Frustrating spins 1 and 3/2 on a tetrahedron with a dangling site on each vertex

Sites 1, 2, 3, 4 have spin s = 1; sites 5, 6, 7, 8 have spin s = 3/2. H = Σ J Sᵢ·Sⱼ over 10 bonds:
J = 1 on 1–2, 1–3, 1–4
J = −1 on 1–5, 2–6, 3–7, 4–8
J = x on 2–3, 2–4, 3–4
As x rises from 0, bound the first point x* at which the ground state's total spin changes.

Bounds are rounded outwards (lower ones down, upper ones up), and the intercepts and slopes of the states' lines are rounded up. Percentages come from the printed bounds.

Write H = A + xB. For x ≤ 0, Lieb–Mattis applies to the sublattices {1,5} and {2,3,4,6,7,8}, of spins 1 + 3/2 = 5/2 and 3×1 + 3×3/2 = 15/2, so S = 5. Let E be the lowest energy with S = 5, and F that of the other 10 sectors. Certified diagonalization (0.3 s) gives, at x = 0:
S | multiplets | energy ≥ | slope ⟨B⟩ ≤
1 | 451 | −8.342 | 0.440
2 | 601 | −8.692 | 1.084
3 | 598 | −9.021 | 1.700
4 | 482 | −9.346 | 2.348
5 | 322 | −9.660 | 3.000
6 | 178 | −9.227 | 3.000
7 | 80 | −8.648 | 3.000
8 | 28 | −7.823 | 3.000
The 3 sectors left out have energy ≥ −7.978.

Split B into solvable pieces, with S(…) summing spins:
  0.5 S(2,3,4)² ≥ 0
Subtract the squares' s(s+1) terms, 1.5×2 = 3. So B ≥ −3. By Weyl, F ≥ −9.346 − 3x while E's state at x = 0 gives E ≤ −9.659 + 3x, so x* ≥ 0.313/6 ≥ 0.0521.

E and F are concave, so they lie above their chords and below their states' lines ⟨A⟩ + x⟨B⟩. The spin holds while one of E's lines is under F's chords, and has changed once one of F's lines is under E's chords. A coarse scan first finds the spin changed at x = 0.5, so start there.
x = 0.5: E ≥ −8.16 with line −9.659 + 3x, and F ≥ −8.451 (S = 2) with line −8.406 − 0.089x.
  −9.659 + 3x minus F's chord is −0.313 at 0 and 0.292 at 0.5, so x* ≥ 0.5×0.313/0.605 ≥ 0.25.
  −8.406 − 0.089x minus E's chord is 1.254 at 0 and −0.2905 at 0.5, so x* ≤ 0.5×1.254/1.5445 ≤ 0.41.
x = 0.3: E ≥ −8.76 with line −9.659 + 3x, and F ≥ −8.697 (S = 4) with line −9.28 + 1.947x.
  [0, 0.3] is safe: at worst, at 0.3, −8.759 < −8.697.
  −9.659 + 3x minus F's chord is −0.062 at 0.3 and 0.292 at 0.5, so x* ≥ 0.3 + 0.2×0.062/0.354 ≥ 0.335.
  −9.28 + 1.947x minus E's chord is 0.0641 at 0.3 and −0.1465 at 0.5, so x* ≤ 0.3 + 0.2×0.0641/0.2106 ≤ 0.361.
x = 0.37: E ≥ −8.55 with line −9.6598 + 2.9998x, and F ≥ −8.5648 (S = 4) with line −9.2413 + 1.8287x.
  −9.6598 + 2.9998x minus F's chord is −0.06286 at 0.3 and 0.014926 at 0.37, so x* ≥ 0.3 + 0.07×0.06286/0.077786 ≥ 0.3565.
  −9.2413 + 1.8287x minus E's chord is 0.06731 at 0.3 and −0.014681 at 0.37, so x* ≤ 0.3 + 0.07×0.06731/0.081991 ≤ 0.3575.

So 0.3565 ≤ x* ≤ 0.3575. The width is 0.28% of the lower end, and Weyl's bound reached 15% of that end. To first order in x, S = 4 would cross at (−9.346 + 9.66)/(3 − 2.348) ≈ 0.482. Classical spins start to cant near 0.333. Further diagonalization finds a ground state with S = 4 at x = 0.359; S = 2 at x = 0.5; S = 0 at x = 1 and 1.5; S = 1 at x = 2; S = 2 at x = 3, 5 and 10.